A one-dimensional cluster A₂B₂ with contact forces

The real line holds two bosons A of mass 1 and two bosons B of mass 9. H = Σpᵢ²/2mᵢ + Σgᵢⱼδ(xᵢ − xⱼ) over six pairs (ħ = 1), where g(AA) = −4, g(AB) = −2 and g(BB) = −1. Is A₂B₂ stable, and where is the bottom E of its spectrum?

Decimal bounds, including those on the margin of stability, are rounded outwards (lower ones down, upper ones up). Percentages come from the printed bounds.

A pair of reduced mass μ has the cusp exp(−κ|x|), with κ = −μg: κ(AA) = 4 × 1/2 = 2, κ(AB) = 2 × 9/10 = 9/5 and κ(BB) = 1 × 9/2 = 9/2. So A₂ is bound at −½ × 2 × 4 = −4, AB is bound at −½ × 9/5 × 2 = −9/5 and B₂ is bound at −½ × 9/2 × 1 = −9/4.

Hall–Post: the internal kinetic energy is the sum of the pairs' relative ones with weights (mᵢ + mⱼ)/20, and each weight divides that pair's energy. That gives E ≥ −4/(1/10) − 4 × (9/5)/(1/2) − (9/4)/(9/10) = −569/10 = −56.9000.

Barta: E is at least the least Hψ/ψ of any positive ψ. The product ψ of the six cusps cancels every δ, and decays in each gap at the rate a = Σκ of the pairs spanning it. With vᵢ = −∂ᵢ ln ψ/mᵢ, the four orderings up to reflection have
ordering | a | v | Hψ/ψ = −Σ½mv² | probability
AABB | 28/5, 36/5, 81/10 | −28/5, −8/5, −1/10, 9/10 | −392/25 − 32/25 − 9/200 − 729/200 = −413/20 | 0.4041
ABAB | 28/5, 101/10, 81/10 | −28/5, −1/2, 2, 9/10 | −392/25 − 9/8 − 2 − 729/200 = −449/20 | 0.2880
ABBA | 28/5, 101/10, 28/5 | −28/5, −1/2, 1/2, 28/5 | −392/25 − 9/8 − 9/8 − 392/25 = −3361/100 | 0.2083
BAAB | 81/10, 101/10, 81/10 | −9/10, −2, 2, 9/10 | −729/200 − 2 − 2 − 729/200 = −1129/100 | 0.0996
The least value, in ABBA, proves E ≥ −3361/100 = −33.6100. The probabilities go as 1/Πa, halved for ABBA and BAAB with no separate mirror image, and averaging with their unrounded values gives E ≤ −22.9363.

The v need not be a gradient. Squaring ∂ᵢ + mᵢvᵢ proves E ≥ −max Σ½mv² whenever the separation speeds of two neighbours, before and after their exchange, add up to at least −2g: 8 for AA, 4 for AB and 2 for BB. The optimum rounds to this, with v reversed and negated in mirror images.
ordering | v | Σ½mv²
AABB | −5.97, −1.97, −0.06, 0.94 | 23.7533
ABAB | −5.28, −0.76, 1.33, 1.19 | 23.7953
ABBA | −4.64, −0.5, 0.5, 4.64 | 23.7796
BAAB | −1.48, −2, 2, 1.48 | 23.7136
In AABB, for instance, AA has 2 × 4 = 8, AB has 1.91 + 2.09 = 4 with ABAB and BB has 2 × 1 = 2. Hence E ≥ −23.7953.

For an upper bound, let the rate in a gap depend freely on the two groups that it separates: a = 5.3 for A–AB₂, 9.4 for B–A₂B, 7.4 for A₂–B₂ and 10.9 for AB–AB.
ordering | probability | v | Σ½mv² | contacts Σga
AABB | 0.4045 | −5.3, −2.1, −2/9, 47/45 | 21.38 | −21.2 − 14.8 − 9.4 = −45.4
ABAB | 0.2746 | −5.3, −28/45, 1.5, 47/45 | 21.82 | −10.6 − 21.8 − 18.8 = −51.2
ABBA | 0.2435 | −5.3, −28/45, 28/45, 5.3 | 31.57 | −10.6 − 10.9 − 10.6 = −32.1
BAAB | 0.0774 | −47/45, −1.5, 1.5, 47/45 | 12.07 | −18.8 − 43.6 − 18.8 = −81.2
The unrounded entries give E ≤ −23.2622, and sums of 3, 8 and 24 such functions, with identical particles told apart and then symmetrized, give −23.3180, −23.4248 and −23.4543 (0.86 s).

Against E ≤ −23.4543, relative gaps are 143% for Hall–Post, 43% for Barta and 1.3% for the unrounded v, whose bound is −23.7700 (7 ms). Uncertified, the optimum's multipliers (and the trial state) give probability 0.392 (0.394) to AABB, 0.258 (0.271) to ABAB and 0.299 (0.266) to ABBA, the trial state's three likeliest orderings, while ⟨δ⟩ is 3.12 (3.05) for AA, 3.62 (3.55) for AB and 6.05 (6.31) for BB.

The same bound on the fragments gives thresholds of at least −10.3420 for B + A₂B, at least −8.2037 for A + AB₂, −25/4 for A₂ + B₂ and −18/5 for AB + AB. So A₂B₂ is stable, by at least 13.1123, or about 56% of |E|.